Hydrogen in a spherical cavity: Temple and Lehmann bounds

In atomic units, H = −½∇² − 1/r acts in the 3D continuum region r < 4, with ψ = 0 at r = 4. Enclose E, the lowest level with ℓ = 2. Levels are counted within that sector.

Bounds, including intermediate ones, are rounded outwards (lower ones down, upper ones up). Gaps and percentages come from the printed numbers.

If E < ρ ≤ E₂, the second level, then (H − E)(H − ρ) ≥ 0. That gives Temple's E ≥ ⟨H⟩ − variance/(ρ − ⟨H⟩) whenever ⟨H⟩ < ρ. Removing the wall at r = 4 lowers every level, to the Coulomb level n = 2 + 2 = 4, so E₂ ≥ −1²/(2·4²) = −0.03125. A share 0.15 of the kinetic energy holds −1/r above its level n = 3, −(1/18)/0.15. The other 0.85 sees the empty cavity, whose second level exceeds 2.584, so E₂ ≥ 0.85·2.584 − (1/18)/0.15 ≥ 1.826. The tangent 1/r ≤ (9/8)/r² + 2/9 turns the empty cavity's Bessel order 5/2 into 2. That function's second positive zero exceeds 8.417, so E₂ ≥ 8.417²/32 − 2/9 ≥ 1.991. Rounding down, take ρ = 1.9.

Put r = 4x and write the radial function as r² f(x). On 0 < x < 1,
  Hf = [−x f″ − 6f′ − 8f]/(32x).
The measure is x⁶ dx, and f needs f(1) = 0. The first three basis functions are
  f₁ = 1 − x,  Hf₁ = −(1/16)/x + 1/4
  f₂ = x − x²,  Hf₂ = −(3/16)/x + 3/16 + (1/4)x
  f₃ = x² − x³,  Hf₃ = −7/16 + ½x + (1/4)x²
i, j | ⟨fᵢ, fⱼ⟩ | ⟨fᵢ, Hfⱼ⟩ | ⟨Hfᵢ, Hfⱼ⟩
1, 1 | 1/252 | 1/336 | 121/26880
1, 2 | 1/360 | 19/8064 | 87/17920
2, 2 | 1/495 | 41/20160 | 113/20160
1, 3 | 1/495 | 11/5760 | 41/8064
2, 3 | 1/660 | 37/21120 | 983/161280
3, 3 | 1/858 | 5/3168 | 863/126720

Alone, f₁ has ⟨H⟩ = 3/4 ≈ 0.7500 and variance 0.5719. Subtracting 0.5719/1.15 ≈ 0.4973 gives E ≥ 0.252.
The 2×2 secular equation 5376ε² − 17760ε + 8965 = 0 has roots 0.62184 and 2.6818 (rounded up), so E ≤ 0.62184. Lehmann's vector, which maximizes the Temple bound, is near
  f = 13f₁ − 10f₂ = 13 − 23x + 10x²,
  Hf = (17/16)/x + 11/8 − (5/2)x,
with ⟨H⟩ = 693/1112 ≈ 0.623201 and variance 0.003759. Subtracting 0.003759/1.277 ≈ 0.002944 gives E ≥ 0.62025.
The 3×3 secular equation 28672ε³ − 247808ε² + 497024ε − 220077 = 0 has roots 0.62156, 2.0778 and 5.9436 (rounded up), so E ≤ 0.62156. Lehmann's vector is near
  f = 22f₁ − 23f₂ + 5f₃ = 22 − 45x + 28x² − 5x³,
  Hf = (47/16)/x − 1 − (13/4)x + (5/4)x²,
with ⟨H⟩ = 271791/437200 ≈ 0.62166 and variance 0.001394. Subtracting 0.001394/1.278 ≈ 0.00109 gives E ≥ 0.62057.

More polynomials close the gap, which is given relative to Δ = E₂ − E ≈ 1.45:
functions | Ritz upper | Temple with Ritz's vector | Lehmann lower | gap/Δ | seconds
1 | 0.76 | 0.25 | 0.25 | 0.35 | 0.001
2 | 0.6219 | 0.6150 | 0.6202 | 0.0012 | 0.003
3 | 0.62156 | 0.61948 | 0.62063 | 6.4e-4 | 0.004
4 | 0.621358 | 0.621303 | 0.621341 | 1.2e-5 | 0.004
6 | 0.621355778 | 0.621355719 | 0.621355755 | 1.6e-8 | 0.007

The lower bound that each floor gives, with three functions (the last is min Hψ/ψ for a polynomial with one node):
floor | ρ | Lehmann
free atom | −0.03125 | no bound
shared kinetic energy | 1.826 | 0.620570
inverse-square tangent | 1.991 | 0.620704
local energy | 2.06 | 0.620751
At ρ = 1.9, raising the lower bound from 0.62063 to 0.621355755 closes 78% of the 3-function gap.

Local-energy bounds on the lowest level at four values of ℓ:
ℓ | lower | upper
0 | −0.4833 | −0.4832
1 | 0.1435 | 0.1436
2 | 0.6213 | 0.6214
3 | 1.1430 | 1.1431
So E lies above the lowest levels of ℓ = 0 and 1, and below every level of ℓ = 3.